Error bounds on the C2–C3 π bond order in acrylamide

Acrylamide, C₃H₅NO, is the planar all-trans zigzag CH₂–CH–C(O)–NH₂, numbered 1 to 4 in that order, with O5 on C3. Its chain bonds lie in the yz plane at ±30° to +y, with the even atoms towards +z, and all its angles are 120°. It has C1–C2 = 1.34, C2–C3 = 1.50, C3–N4 = 1.36, C3–O5 = 1.22, C–H = 1.09 and N–H = 1.01 Å. Ĥ is the Coulomb Hamiltonian of 6 π electrons (32 more are frozen) in 5 orbitals: π₁² π₂² π₃² of Hartree–Fock (RHF) in cc-pVDZ, and the 2 virtual π combinations closest to the STO-3G space. Its rounded integrals define a finite-basis problem, not the continuum one. Energies are in mEh, with totals counted from E(RHF) = −245.842 Eh. The Fock levels are π₁ −569 (37% on C3), π₂ −407 (61% on N4), π₃ −381 (41% on C2), π₄ 209 (40% on C1) and π₅ 380 (39% on C3). Percentages are uncertified weights of orbitals on atoms and, below, of vectors in excitations i → a of the RHF determinant (only the largest are listed).

ψ is the lowest of 50 ¹A′ states (in Cs), and A is the C2–C3 π bond order, ½(u†v + v†u) summed over spin, for their atomic p_x orbitals u and v. Operators are projected on these states. Atomic orbitals are the valence STO-3G functions, projected on the active orbitals and Löwdin-orthogonalized. Enclose ⟨A⟩ in ψ from the means E, a and standard deviations σ, Δ of Ĥ, A in trial states φ: the normalized Møller–Plesset wavefunctions through a given order. A sharp floor under the second level may be used. Bounds are rounded outwards. Widths are taken from the printed bounds; other table entries, intermediate steps and diagnostics use unrounded values.

As an exception, ratios quoted in the text come from the printed numbers. Bounds on sin θ and the margin after ± are rounded up, and the worst-case cos θ down.

The one-electron matrix of A has the rounded eigenvalues −0.5, 0 (×3), 0.5. Filling the unrounded ones from either end with 3 pairs gives A₋ = −1 ≤ A ≤ A₊ = 1. Shell by shell, RHF gives 2×0.1402 (π₁) + 2×0.0204 (π₂) − 2×0.0360 (π₃) ≈ 0.249. The determinant's Δ² = 2×0.217² (π₃ → π₅) + 2×0.186² (π₁ → π₄) + 2×0.143² (π₃ → π₄) + 2×0.0869² (π₁ → π₅) + 2×0.0779² (π₂ → π₄) + 2×0.0572² (π₂ → π₅) ≈ 0.488², and its σ² = 199² is 17% π₃² → π₄², 14% π₂ π₃ → π₄ π₅ and 11% π₃² → π₅². The second ¹A′ level (51% π₂ → π₄), rounded down, is β = 316. A verified Cholesky factorization of Ĥ − β plus a rank-one term proves that only ψ lies below it (this step needs the whole matrix, and is not timed below).

Write ψ = φ cos θ + χ sin θ, with χ ⊥ φ. Any admixture of levels above β adds to the spread of φ's energy, so (Temple, Eckart) tan θ ≤ σ/(β − E), which for order 1 is 79.51/(316 + 37.1): at worst, sin θ = 0.2197 and cos θ = 0.9755. If B ⪰ 0 has mean b in φ, Cauchy–Schwarz gives ⟨B⟩ ≥ ⟨ψ|B|φ⟩²/b ≥ (b cos θ − Δ sin θ)²/b for a positive bracket (Weinhold). Here a = 0.247 and Δ = 0.4906. For B = A + 1 the bracket is 1.247×0.9755 − 0.4906×0.2197 = 1.109, so ⟨A⟩ ≥ −1 + 1.109²/1.247 ≈ −0.02. For B = 1 − A the bracket is 0.753×0.9755 − 0.4906×0.2197 = 0.627, so ⟨A⟩ ≤ 1 − 0.627²/0.753 ≈ 0.48. Without Δ, the bound a ± (A₊ − A₋) sin θ = 0.247 ± 0.440 is 1.8 times as wide.

The same steps for each trial state, with the milliseconds taken to find it, give:
φ | dimension | ms | E | σ | a | Δ | sin θ ≤ | lower | upper
RHF | 1 | <0.1 | 0.0 | 199 | 0.249 | 0.488 | 0.533 | −0.50 | 0.82
order 1 | 28 | <0.1 | −37.1 | 79.5 | 0.247 | 0.491 | 0.220 | −0.02 | 0.48
order 2 | 50 | 0.1 | −43.7 | 37.9 | 0.239 | 0.493 | 0.105 | 0.12 | 0.35
order 3 | 50 | 0.1 | −45.2 | 18.7 | 0.234 | 0.495 | 0.0518 | 0.17 | 0.29
order 4 | 50 | 0.2 | −45.6 | 9.27 | 0.231 | 0.496 | 0.0257 | 0.204 | 0.257
order 6 | 50 | 0.2 | −45.7 | 2.25 | 0.230 | 0.497 | 0.00622 | 0.223 | 0.236
order 8 | 50 | 0.3 | −45.7 | 0.530 | 0.2296 | 0.497 | 0.00147 | 0.2281 | 0.2311

The RHF value, 0.24937, is first excluded by order 6, and order 8 proves that correlation in this space lowers ⟨A⟩ by 0.0182 to 0.0213. The width at order 8 is 15% of 0.0196, the distance from RHF's 0.2494 to the uncertified true 0.2298.

Diagonalization (uncertified) gives E₀ = −45.68 and ⟨A⟩ = 0.22978, and locates the slack. For some of the trial states, the table compares the bound on sin θ that an exact E₀ would allow with the true value, and then shows what the error χ is made of and how much it changes ⟨A⟩:
φ | E − E₀ | Eckart's √((E − E₀)/(β − E₀)) | true sin θ | χ | unsigned cosine of χ and (A − a)φ | linear term, sin 2θ ⟨χ, Aφ⟩ | ⟨A⟩ − a
order 1 | 8.6 | 0.16 | 0.11 | 70% doubles | 0.16 | −0.018 | −0.018
order 2 | 2.0 | 0.074 | 0.057 | 55% doubles | 0.17 | −0.0097 | −0.0094
order 3 | 0.45 | 0.036 | 0.027 | 47% doubles | 0.14 | −0.0039 | −0.0038
order 4 | 0.10 | 0.017 | 0.013 | 43% doubles | 0.089 | −0.0011 | −0.0011
order 6 | 0.0052 | 0.0039 | 0.0027 | 39% doubles | 0.095 | 0.00026 | 0.00026

At order 2, the bound on sin θ is 1.8 times the truth: it allows for an error only 362 above E₀, while the root-mean-square excitation is 666. For order 2, (A − a)φ is 96% singles and χ mainly doubles, and taking the two as parallel overstates the linear term 5.9-fold.

With order 8's sin θ ≤ 0.00147, the same quantity at some other places is bounded too:
place | range | RHF | a | Δ | lower | upper
C1–C2 | [−1, 1] | 0.9634 | 0.9027 | 0.375 | 0.9015 | 0.9038
C3–N4 | [−1, 1] | 0.5004 | 0.4855 | 0.457 | 0.4842 | 0.4869
C3–O5 | [−1, 1] | 0.7809 | 0.7746 | 0.373 | 0.7735 | 0.7758

This proves the order C2–C3 < C3–N4 < C3–O5 < C1–C2.

Varying C1–C2, with new orbitals, order 8 gives:
C1–C2 | β − E | σ | sin θ ≤ | range | a | Δ | lower | upper
1.20 Å | 386 | 0.424 | 0.00110 | [−1, 1] | 0.2107 | 0.498 | 0.2096 | 0.2119
1.34 Å | 362 | 0.530 | 0.00147 | [−1, 1] | 0.2296 | 0.497 | 0.2281 | 0.2311
1.50 Å | 324 | 0.688 | 0.00213 | [−1, 1] | 0.2480 | 0.498 | 0.2458 | 0.2502
1.60 Å | 302 | 0.826 | 0.00274 | [−1, 1] | 0.2579 | 0.498 | 0.2551 | 0.2606

So ⟨A⟩ rises at each step from 1.20 Å to 1.60 Å.